Contact forces on a line: energy bounds for ABC with masses 1 : 1 : 1

Particles on a continuous line, at zero total momentum, have H = Σpᵢ²/2mᵢ − Σgᵢⱼ δ(xᵢ − xⱼ), with ħ = 1, masses m_A = 1, m_B = 1 and m_C = 1, and couplings g_AC = 0, g_BC = 2 and g_AB = 1, 2 or 5. Bound the bottom E of the spectrum of ABC, and test its stability.

Bounds given as decimals are rounded outwards (lower ones down, upper ones up), and decimal values of ε down. Percentages come from the printed numbers.

Pairs. If the kinetic energy is shared out as Σaᵢⱼpᵢⱼ², with pᵢⱼ conjugate to xᵢ − xⱼ, each attractive pair contributes at least −g²/4a. With μ the reduced mass, the naive a = 1/(4μ) drops the pairs' overall motion, and Hall and Post's a = (mᵢ + mⱼ)/(2μΣm) does not. Their optimized version also mixes spectators' momenta into each pᵢⱼ (particles are numbered alphabetically). Percentages are gaps to the best upper bound, relative to its size.
For g_AB = 1, the attractive pairs AB and BC get a = (1/2, 1/2) and E ≥ −1/2 − 2 = −5/2 (94%), or a = (2/3, 2/3) and E ≥ −3/8 − 3/2 = −15/8 (46%). With p₁₂ = (p₁ − p₂)/2 − (15/41)p₃ and p₂₃ = (p₂ − p₃)/2 + (3/28)p₁, the shares can be a = (0.84642, 0.98467), rounded down, and E ≥ −1.311 (1.8%).
For g_AB = 2, the attractive pairs AB and BC get a = (1/2, 1/2) and E ≥ −2 − 2 = −4 (92%), or a = (2/3, 2/3) and E ≥ −3/2 − 3/2 = −3 (44%). With p₁₂ = (p₁ − p₂)/2 − (19/82)p₃ and p₂₃ = (p₂ − p₃)/2 + (19/82)p₁, the shares can be a = (0.9325, 0.9325), rounded down, and E ≥ −2.145 (2.8%).
For g_AB = 5, the attractive pairs AB and BC get a = (1/2, 1/2) and E ≥ −25/2 − 2 = −29/2 (95%), or a = (2/3, 2/3) and E ≥ −75/8 − 3/2 = −87/8 (46%). With p₁₂ = (p₁ − p₂)/2 − (1/13)p₃ and p₂₃ = (p₂ − p₃)/2 + (45/112)p₁, the shares can be a = (0.99204, 0.82046), rounded down, and E ≥ −7.519 (1.3%).

Orderings. Cut space into the orderings of the particles, and split each contact's g into shares y and y′ for the two orderings that meet there. In one ordering, give the particles numbers u that step up by y from left to right. Completing the squares |∂ᵢΨ + 2mᵢuᵢΨ|², with Σmu shifted to 0, absorbs those shares and leaves the energy ε = −2[Σmu² − (Σmu)²/Σm], so E ≥ min ε. One choice is y = g/2. Another is Barta's, 2mᵢuᵢ = −∂ᵢ ln ψ for ψ = exp(−Σκᵢⱼ|xᵢ − xⱼ|) with κ = μg, and then ε is ψ's local energy. Mirror images are counted together.
For g_AB = 1, κ = 1/2 (AB), 0 (AC) and 1 (BC).
ordering | ε for y = g/2 | 2mu from ψ | its ε
ABC | −7/3 | −1/2, −1/2, 1 | −3/4
ACB | −4/3 | −1/2, −1, 3/2 | −7/4
BAC | −1/3 | −3/2, 1/2, 1 | −7/4
Halving is limited by ABC, where u = (0, 1/2, 3/2) and E ≥ −2[5/2 − 2²/3] = −7/3 (81%). Barta's choice is limited by ACB, and gives E ≥ −7/4 (36%).
For g_AB = 2, κ = 1 (AB), 0 (AC) and 1 (BC).
ordering | ε for y = g/2 | 2mu from ψ | its ε
ABC | −4 | −1, 0, 1 | −1
ACB | −4/3 | −1, −1, 2 | −3
BAC | −4/3 | −2, 1, 1 | −3
Halving is limited by ABC, where u = (0, 1, 2) and E ≥ −2[5 − 3²/3] = −4 (92%). Barta's choice is limited by ACB, and gives E ≥ −3 (44%).
For g_AB = 5, κ = 5/2 (AB), 0 (AC) and 1 (BC).
ordering | ε for y = g/2 | 2mu from ψ | its ε
ABC | −13 | −5/2, 3/2, 1 | −19/4
ACB | −4/3 | −5/2, −1, 7/2 | −39/4
BAC | −25/3 | −7/2, 5/2, 1 | −39/4
Halving is limited by ABC, where u = (0, 5/2, 7/2) and E ≥ −2[37/2 − 6²/3] = −13 (75%). Barta's choice is limited by ACB, and gives E ≥ −39/4 (31%).

Best shares. Maximizing min ε, with y + y′ ≥ g at each contact, is a convex problem, whose solution is rounded here. The last column compares its multipliers with the orderings' probabilities in the best one-term trial state, each rounded so that they add up to 1. For g_AB = 1:
ordering | y | ε | probability
ABC | 0.107, 0.934 | −1.312 | 0.386 / 0.452
ACB | −0.173, 1.066 | −1.310 | 0.388 / 0.355
BAC | 0.893, 0.173 | −1.310 | 0.226 / 0.193
So E ≥ −1.312, and with six decimals in y, E ≥ −1.311 (1.8%, 0.05 s).
For g_AB = 2:
ordering | y | ε | probability
ABC | 0.73, 0.73 | −2.132 | 0.366 / 0.428
ACB | 0, 1.27 | −2.151 | 0.317 / 0.286
BAC | 1.27, 0 | −2.151 | 0.317 / 0.286
So E ≥ −2.151, and with six decimals in y, E ≥ −2.144 (2.7%, 0.02 s).
For g_AB = 5:
ordering | y | ε | probability
ABC | 2.4, −0.06 | −7.493 | 0.398 / 0.452
ACB | 0.54, 2.06 | −7.531 | 0.196 / 0.164
BAC | 2.6, −0.54 | −7.531 | 0.406 / 0.384
So E ≥ −7.531, and with six decimals in y, E ≥ −7.516 (1.2%, 0.02 s).

Upper bounds. The state exp(−Σ c × gap between neighbours) is continuous if each rate c depends only on the two groups that the gap separates, and an ordering then has weight Π1/c, as does its mirror image.
For g_AB = 1, ψ has c = 1/2 (A|BC), 3/2 (B|AC) and 1 (C|AB), and the weighted mean of its ε gives E ≤ −5/4. Rates (0.6, 1.4, 1.1) give −1.277, and a sum of six such terms gives −1.288 (1.2 s).
For g_AB = 2, ψ has c = 1 (A|BC), 2 (B|AC) and 1 (C|AB), and the weighted mean of its ε gives E ≤ −2. Rates (1.2, 1.8, 1.2) give −2.057, and a sum of six such terms gives −2.087 (0.4 s).
For g_AB = 5, ψ has c = 5/2 (A|BC), 7/2 (B|AC) and 1 (C|AB), and the weighted mean of its ε gives E ≤ −29/4. Rates (2.8, 3.3, 1.2) give −7.380, and a sum of six such terms gives −7.426 (1.1 s).

Result. The same method bounds the fragments, whose energies are the break-up thresholds. For g_AB = 1, −1.311 ≤ E ≤ −1.288. The thresholds obey E(BC) ≥ −1, E(AB) ≥ −1/4 and E(AC) ≥ 0, so ABC is stable by at least 0.28. For g_AB = 2, −2.144 ≤ E ≤ −2.087. The thresholds obey E(AB) ≥ −1, E(BC) ≥ −1 and E(AC) ≥ 0, so ABC is stable by at least 1.0. For g_AB = 5, −7.516 ≤ E ≤ −7.426. The thresholds obey E(AB) ≥ −25/4, E(BC) ≥ −1 and E(AC) ≥ 0, so ABC is stable by at least 1.1.